Ground-state bootstrap of three coupled Kerr oscillators

Bosonic modes a, b and c have, with no cut-off on the number of quanta,
  H = a†²a² + b†²b² + c†²c² − (a†b + b†a) − (b†c + c†b).
Bound its lowest eigenvalue E₀ on both sides.

Bounds, including derived ones, are rounded outwards (lower ones down, upper ones up). Widths and growth factors come from the printed numbers.

H conserves a†a + b†b + c†c. Means are taken in a ground state, averaged over all phase rotations that fix H, (a, c) → (c, a) and complex conjugation, so they are real. The equations of motion are
  [a, H] = 2a†a² − b
  [b, H] = 2b†b² − a − c
  [c, H] = 2c†c² − b
Stationarity, ⟨[O, H]⟩ = 0, gives
  O = a†b: −2⟨a†b†a²⟩ + 2⟨b†²ab⟩ − ⟨a†a⟩ − ⟨c†a⟩ + ⟨b†b⟩ = 0
  O = c†b: 2⟨b†c†b²⟩ − 2⟨c†²bc⟩ − ⟨c†a⟩ + ⟨b†b⟩ − ⟨c†c⟩ = 0
No operator lowers the ground energy, so ⟨O†[H, O]⟩ ≥ 0:
  O = a: −2⟨a†²a²⟩ + ⟨b†a⟩ ≥ 0
  O = a†: 2⟨a†²a²⟩ + 4⟨a†a⟩ − ⟨b†a⟩ ≥ 0
  O = b: −2⟨b†²b²⟩ + ⟨b†a⟩ + ⟨c†b⟩ ≥ 0
  O = b†: 2⟨b†²b²⟩ − ⟨b†a⟩ + 4⟨b†b⟩ − ⟨c†b⟩ ≥ 0
  O = a†a: ⟨b†a⟩ ≥ 0
  O = a†b: 2⟨a†²b†a²b⟩ − 2⟨a†b†²ab²⟩ + ⟨a†b†a²⟩ + 4⟨a†b†ab⟩ + ⟨a†c†ab⟩ − ⟨b†²ab⟩ − 2⟨b†²b²⟩ + ⟨b†a⟩ + ⟨c†b⟩ ≥ 0

For a short certificate, H equals −2.97 + Σ v†Gv, where the positive pivots of G's Gaussian elimination show that it is a sum of squares:
  v = (c†c, c†b, b†c, b†b, b†a, a†b, a†a, 1), G = [1, −0.285, 0.285, −0.2295, −0.037, 0.037, 0, −0.65295; −0.285, 0.203, 0, 0.209, 0, 0.0409, 0.037, −0.248; 0.285, 0, 0.256, −0.209, −0.0409, 0, −0.037, −0.1858; −0.2295, 0.209, −0.209, 1, −0.209, 0.209, −0.2295, −0.7615; −0.037, 0, −0.0409, −0.209, 0.256, 0, 0.285, −0.185; 0.037, 0.0409, 0, 0.209, 0, 0.203, −0.285, −0.2488; 0, 0.037, −0.037, −0.2295, 0.285, −0.285, 1, −0.65295; −0.65295, −0.248, −0.1858, −0.7615, −0.185, −0.2488, −0.65295, 2.97], pivots ≈ 1.0, 0.12, 0.12, 0.30, 0.041, 0.078, 0.017, 0.038
    v†Gv = a†²a² + b†²b² + c†²c² − 0.0499a†a − 0.9278(a†b + b†a) − 0.0409(a†c + c†a) − 0.117b†b − 0.9278(b†c + c†b) − 0.0499c†c + 2.97
  v = (c, b, a), G = [0.0499, −0.0722, 0.0409; −0.0722, 0.117, −0.0722; 0.0409, −0.0722, 0.0499], pivots ≈ 0.050, 0.013, 0.0028
    v†Gv = 0.0499a†a − 0.0722(a†b + b†a) + 0.0409(a†c + c†a) + 0.117b†b − 0.0722(b†c + c†b) + 0.0499c†c
So E₀ ≥ −2.97.

By themselves, squares O†O with O above degree 2 add nothing, since their leading terms can't cancel. They count in the rows that impose both ⟨O†O⟩ ≥ 0 and ⟨O†[H, O]⟩ ≥ 0. The table has the least and greatest ⟨H⟩ that the constraints allow, for all O up to a degree, from exactly checked semidefinite duals. The width between them is relative to 1.19, the best upper bound's gain over the best coherent state, whose energy is about −1.414.

constraints | free moments | lower | upper | width | seconds
squares only | 17 | −2.676 | none | — | 0.06
both, degree 2 | 32 | −2.666 | −0.489 | 1.8 | 0.1
both, degree 3 | 76 | −2.60145 | −2.281 | 0.27 | 1
both, degree 4 | 147 | −2.60133271 | −2.544 | 0.048 | 9
both, degree 5 | 257 | −2.60133271 | −2.60133270 | 8.4×10⁻⁹ | 94

A trial state with 18 oscillator states a mode gives E₀ ≤ −2.60133270. With constraints left out at degree 4, and a looser tolerance that alone can cost up to 2×10⁻⁸, each bound's distance from the opposite end of the best interval, [−2.60133271, −2.60133270], grows by the factor in brackets:

restriction | lower | upper
O above degree 2 only annihilates | −2.653 (×5.2×10⁶) | −0.639 (×34)
O above degree 2 has at most one creation operator | −2.60133272 (×2.0) | −1.140 (×25)
no O above degree 2 mixes modes | −2.624 (×2.3×10⁶) | −1.054 (×27)
⟨O†[H, O]⟩ ≥ 0 only to degree 3, stationarity kept | −2.60133272 (×2.0) | −2.534 (×1.2)
⟨O†O⟩ only to degree 3 | −2.60133272 (×2.0) | −2.489 (×2.0)

With ⟨H⟩ at most the trial state's energy, the constraints bound other means, beside uncertified values.

mean of | certified at degree 4 | an optimum with squares only
a†a | [0.91410, 0.91411] | 0.91
b†b | [1.17178, 1.17179] | 1.18
a†²a² | [0.25681, 0.25682] | 0.25
a†b + b†a | [1.89028, 1.89029] | 1.92
a†b†ab | [0.83898, 0.83899] | 0.88

The best coherent state, rounded to a = 0.8, b = 0.9 and c = 0.8, gives E₀ ≤ −1.404. On the Fock states |0, 2, 1⟩, |1, 0, 2⟩, |1, 1, 1⟩, |1, 2, 0⟩, |2, 0, 1⟩,
  H = [2, 0, −√2, 0, 0; 0, 2, −√2, 0, 0; −√2, −√2, 0, −√2, −√2; 0, 0, −√2, 2, 0; 0, 0, −√2, 0, 2],
and the vector (0.35, 0.35, 1, 0.35, 0.35) gives E₀ ≤ −1.99. The ratio ⟨a†²a²⟩/⟨a†a⟩² is in [0.3073, 0.3074], so the number distribution is narrower than Poisson's. The covariance of a†a and b†b is negative, in [−0.23217, −0.23213].